The ground-state spin of Fe₆Cr₆ as a strip of 10 edge-sharing triangles

Sites 1, 2, 5, 8, 11, 12 are Fe³⁺ (s = 5/2); sites 3, 4, 6, 7, 9, 10 are Cr³⁺ (s = 3/2). H = Σ J Sᵢ·Sⱼ over 21 bonds (model values, cm⁻¹):
J = 12 on 2–3, 4–5, 5–6, 7–8, 8–9, 10–11
J = 10 on 1–2, 3–4, 6–7, 9–10, 11–12
J = 6 on 4–6, 7–9
J = −4 on 1–3, 2–4, 3–5, 5–7, 6–8, 8–10, 9–11, 10–12
Without diagonalizing, which total spin from 0 to 24 has the least energy E(S)? M is the total Sᶻ.

Bounds are rounded outwards (lower ones down, upper ones up) unless marked “about”. Differences and the percentage come from the printed bounds.

Lieb–Mattis fails on the loop 4–5–6–4, with its 3 antiferromagnetic bonds. A best collinear state turns 2, 4, 6, 8, 10, 12 down and frustrates 4–6, 7–9, for an energy −609.5 + 2×27 = −555.5 and |M| = 0. A matrix-product state certifies E(0) ≤ −647.2. Any sector with a lower bound above that is out.

Split H − 24M into solvable pieces, whose minima add up to a lower bound. S(A) sums the spins on the sites A, and a ⊗ b → c gives the sizes of two spins and of their sum. M′ is a piece's own M:
  2 S₁·S₂ − 4M′ is least at 5/2 ⊗ 5/2 → 1: 2×(−7.75) − 4×1 = −19.5; likewise S₁₁·S₁₂
  −4 S₁·S₃ is least at 5/2 ⊗ 3/2 → 4: 4×(−3.75) = −15; likewise S₁₀·S₁₂
  −4 S₂·S₄ is least at 5/2 ⊗ 3/2 → 4: 4×(−3.75) = −15; likewise S₉·S₁₁
  3 S₃·S₄ − 4M′ is least at 3/2 ⊗ 3/2 → 1: 3×(−2.75) − 4×1 = −12.25; likewise S₉·S₁₀
  −4 S₃·S₅ is least at 3/2 ⊗ 5/2 → 4: 4×(−3.75) = −15; likewise S₈·S₁₀
  2 S₄·S₅ − 4M′ is least at 3/2 ⊗ 5/2 → 1: 2×(−5.25) − 4×1 = −14.5; likewise S₈·S₉
  2 S₅·S₆ − 4M′ is least at 5/2 ⊗ 3/2 → 1: 2×(−5.25) − 4×1 = −14.5; likewise S₇·S₈
  −4 S₅·S₇ is least at 5/2 ⊗ 3/2 → 4: 4×(−3.75) = −15; likewise S₆·S₈
  4 S₆·S₇ − 4M′ is least at 3/2 ⊗ 3/2 → 0: 4×(−3.75) − 4×0 = −15
  8 S₂·S(1,3) − 20M′ is least at 5/2 ⊗ 4 → 3/2: 8×(−12.5) − 20×(3/2) = −130; likewise S₁₁·S(10,12)
  4 S₃·S(2,4) is least at 3/2 ⊗ 4 → 5/2: 4×(−7.5) = −30; likewise S₁₀·S(9,11)
  3 S₄·S(3,5) is least at 3/2 ⊗ 4 → 5/2: 3×(−7.5) = −22.5; likewise S₉·S(8,10)
  S₅·S(4,6) − 2M′ is least at 5/2 ⊗ 3 → 3/2: −8.5 − 2×(3/2) = −11.5; likewise S₈·S(7,9)
  3 S₆·S(5,7) is least at 3/2 ⊗ 4 → 5/2: 3×(−7.5) = −22.5; likewise S₇·S(6,8)
  3 S(4,5,6)² − 14M′ is least at spin 3/2: 3×3.75 − 14×(3/2) = −9.75; likewise S(7,8,9)²
Bonds in several pieces get their full J: 8 + 2 = 10 on 1–2; 8 + 4 = 12 on 2–3; 4 + 2×3 = 10 on 3–4, 6–7; 6 + 3 + 2 + 1 = 12 on 4–5, 5–6 (and bonds equivalent by symmetry). The pieces' fields total 20 + 4 = 24 on 1, 2, 3, 10, 11, 12; 14 + 2×4 + 2 = 24 on 4…9. Subtract the squares' s(s+1) terms, 97.5. The sum is −2×19.5 − 2×15 − 2×15 − 2×12.25 − 2×15 − 2×14.5 − 2×14.5 − 2×15 − 15 − 2×130 − 2×30 − 2×22.5 − 2×11.5 − 2×22.5 − 2×9.75 − 97.5 = −806.5, so at M = S, E(S) ≥ −806.5 + 24S. That reaches −647.2 at S ≈ 6.64, and excludes S ≥ 7.

A moment bound minimizes ⟨H⟩ requiring only ⟨O†O⟩ ≥ 0 for spin polynomials O of a given degree, and that S² acts as S(S+1) in the moments used. Optimality adds two facts about a sector's lowest state: ⟨[H, Sᵢ·Sⱼ×Sₖ]⟩ = 0, and ⟨[O, [H, O]]⟩ ≥ 0 for O = Σ c Sᵢ·Sⱼ. Certified bounds on E(S) (costs are for S = 0), with a dash where one wasn't run:
S | multiplets | degree 1 (36 moments, <0.1 s) ≥ | degree 2 (1167, 2 s) ≥ | + optimality (1167, 4 s) ≥ | trial ≤
0 | 279,226 | −838.24 | −649.01 | −648.40 | −647.20
1 | 808,110 | −836.38 | −647.78 | −647.13 | −645.61
2 | 1,253,250 | −832.44 | −644.91 | – | –
3 | 1,574,235 | −825.98 | −639.33 | – | –
4 | 1,750,209 | −816.38 | −629.29 | – | –
5 | 1,781,542 | −803.11 | −613.92 | – | –
6 | 1,687,346 | −785.97 | −593.97 | – | –
The spins not listed are already excluded.

Degree 1 removes none; degree 2 removes S = 2 to 6; optimality removes S = 1. E(0) is enclosed to 1.2 cm⁻¹ (0.19% of 647.2). So the ground state has S = 0, as the collinear state suggests. The lowest level of another spin lies between −647.13 + 647.2 = 0.07 and −645.61 + 648.4 = 2.79 cm⁻¹ higher. In H − hM, no higher spin crosses before h = 0.07 cm⁻¹, about 0.075 T at g = 2 (0.9337 cm⁻¹ per tesla).

Uncertified, symmetrized ⟨Sᵢ·Sⱼ⟩ at S = 0 in the last relaxation (trial state in brackets), for one bond of each symmetry class: −7.85 (−7.84) on 1–2, 3.69 (3.70) on 1–3, −4.47 (−4.47) on 2–3, 3.41 (3.40) on 2–4, −2.65 (−2.63) on 3–4, 3.36 (3.37) on 3–5, −4.47 (−4.47) on 4–5, 2.04 (2.05) on 4–6, −4.62 (−4.59) on 5–6, 3.42 (3.42) on 5–7, −2.64 (−2.65) on 6–7.